Where the heavier nuclei go in He₃H₂⁷⁺ as a piece of the square lattice

Sites 1–5 are fixed in the xy plane at (0,1), (1,0), (1,1), (1,2) and (2,1), in units of 1.6. Arrangement I has He on 1, 2 and 3; II has He on 1, 2 and 4; III has He on 1, 3 and 5. The other sites hold protons. An electron in ℝ³ has H = −½Δ − Σ Zᵢ/rᵢ in atomic units, Zᵢ being the 5 charges and rᵢ its distances to them. How do I, II and III rank by the ground energy E, and by E + U with the nuclear repulsion U?

Bounds are rounded outwards (lower ones down, upper ones up). Differences and the percentage come from the printed bounds.

First, each one's point group, its repulsion, and the upper bound from an atomic orbital exp(−Zᵢrᵢ) on the best site:
I (C₂v): U = 12/1.6 + 9/√5.12 + 4/3.2 is in [12.7274, 12.7275]. Site 3 feels the potential 6/1.6 ≈ 3.75, and gives E ≤ −5.72.
II (C₂v): U = 7/1.6 + 12/√5.12 + 6/3.2 is in [11.5533, 11.5534]. Site 1 feels the potential 1/1.6 + 4/2.26 + 1/3.2 ≈ 2.71, and gives E ≤ −4.69.
III (D₂h): U = 12/1.6 + 8/√5.12 + 5/3.2 is in [12.5980, 12.5981]. Site 3 is as in I.

By Lieb's monotonicity theorem, E can't fall if none of the 10 distances shrinks. No matching of equal nuclei does that for any two of I, II and III.

Write E = −k²/2. Relative to −½Δ + k²/2, each k/rᵢ has the eigenvalue 1/n on the nth shell of Sturmians (hydrogen orbitals with exponent k) about its site. Raising these to 1/(N+1) past shell N can only strengthen the attraction, and dropping them only weaken it, so finite matrices enclose E (Birman–Schwinger). The table has these enclosures, and how many of the 3 pairs they order.
N | I | II | III | by E | by E+U | time
2 | [−8.12, −3.61] | [−8.02, −3.10] | [−8.11, −3.53] | 0 | 0 | 30 ms
4 | [−6.12, −5.32] | [−5.53, −4.59] | [−6.08, −5.25] | 0 | 0 | 30 ms
6 | [−5.94, −5.75] | [−5.21, −4.97] | [−5.89, −5.70] | 2 | 2 | 60 ms
8 | [−5.891, −5.806] | [−5.14, −5.03] | [−5.843, −5.757] | 2 | 2 | 0.1 s
12 | [−5.869, −5.840] | [−5.108, −5.074] | [−5.821, −5.791] | 3 | 3 | 1.1 s

With the best bounds above, the differences in E are III − I in [0.019, 0.078] and II − III in [0.683, 0.747]. So I < III < II. The widest enclosure is 4.6% of the least difference between I and II, 0.732. The differences in E + U are III − II in [0.297, 0.362] and I − III in [0.051, 0.111]. So II < III < I.